Ground state of 20 particles with the inverse-cube repulsion 1/r³ in a 3D quartic trap

20 identical classical particles move in 3 dimensions, each with the energy U = ρ⁴/4 at distance ρ from the centre. Each of the 190 pairs adds v = 1/r³, with r the straight-line distance. Enclose the lowest energy E₀ over all configurations.

Bounds, including the cost of any other n, are rounded outwards (lower ones down, upper ones up). Gaps come from the printed bounds, and shares of the gap are rounded so that they add up.

The tangent in r² at r = 2 gives v ≥ 0.3125 − 0.046875r² (rounded outwards). As Σ_pairs r² ≤ 20 Σρ², each particle is left with U − 0.9375ρ² ≥ −0.87891, and E₀ ≥ 41.7.

The best of 600 numerical descents (point group C2), with its particles grouped by ρ, and with distances and energies from the unrounded positions:
particles | ρ | nearest r | ΣU | Σv within
1 | 0.001 | 1.529 | 2×10⁻¹³ | 0
19 | 1.53 to 1.56 | 1.2 to 1.29 | 27.22 | 31.16
Pairs between rows add 5.13. The total, verified and rounded up, gives E₀ ≤ 63.52.

Let K(x, x′) = Σ_m K_m(ρ, ρ′) P_m(cos γ), with Legendre polynomials of the angle γ at the centre. If each K_m is a positive semidefinite form in a few functions of ρ, then Σ_ij K, with i = j included, is a sum of squares. Subtracting it and sharing the one-body terms among the pairs gives E₀ ≥ 190 min [v − 2K(x, x′) + W(x) + W(x′)] with W = [U − K(x, x)]/19. With functions adapted to the trial configuration above, a semidefinite program picks K at sampled positions, and the minimum is then bounded rigorously on small cells, and far out by the growth of U. Its dual, the relaxed optimum, is a pair distribution that no configuration need have. The table gives its (uncertified) particle count and mean ρ in zones cut midway between the rows above. Gaps are relative to 20a|v′(a)| = 34.7, with a = 1.20 the median nearest distance.
functions for m = 0, 1, … | relaxed optimum | lower bound | gap | seconds
3 1 1 1 | 0.71 at 0.59, 19.29 at 1.4 | 53.64 | 28% | 6.0
4 2 2 1 1 | 0.02 at 0.3, 19.98 at 1.48 | 60.39 | 9.0% | 6.9
4 3 2 2 1 1 1 | 0.95 at 0.07, 19.05 at 1.53 | 62.61 | 2.6% | 5.6
5 4 3 3 2 2 2 1 1 | 1 at 0.01, 19 at 1.54 | 63.02 | 1.4% | 6.0
6 4 4 3 3 3 2 2 1 1 1 0 1 | 1 at 0.01, 19 at 1.54 | 63.05 | 1.4% | 7.0

A harmonic costs nothing on a thin shell where its own sum vanishes. On the trial's largest row, the unrounded angles give Σ_ij P_m(cos γ) = 8×10⁻⁶, 0.08, 0.1, 0.26, 0.26, 2.96, 36.91, 72.91, 12.8, 2.63, 4.11, 6.67 for m = 1 to 12. Of the best kernel's gap of 0.47 (with shares from unrounded values), 34% is the trial's Σ_ij K, led by m = 6 (9%), m = 4 (8%), m = 9 (4%) and m = 3 (4%). Passing from sampled positions to whole cells loses 3%, and the rest is pairs above the minimum.

The number n of particles with ρ < 0.75 is 1 in the trial and 1 in the best kernel's relaxed optimum. Once n is fixed, pairs with two, one or no particles there can have separate minima. For n = 1 a new kernel gives 19 × 0.33006 + 171 × 0.33188 ≥ 63.02. One more kernel is made for n = 0 and one for n = 2 to 20 together (20 s in all), and each n takes the best bound from any kernel, the earlier ones included:
n | E, at least
0 | 63.75
1 | 63.05
2 | 63.70
3 | 64.54
4 to 20 | 65.43
Every ground state thus has n = 1, and any other n costs at least 0.18 more. In all, 63.05 ≤ E₀ ≤ 63.52, a gap of 1.4% against the tangent's 63%.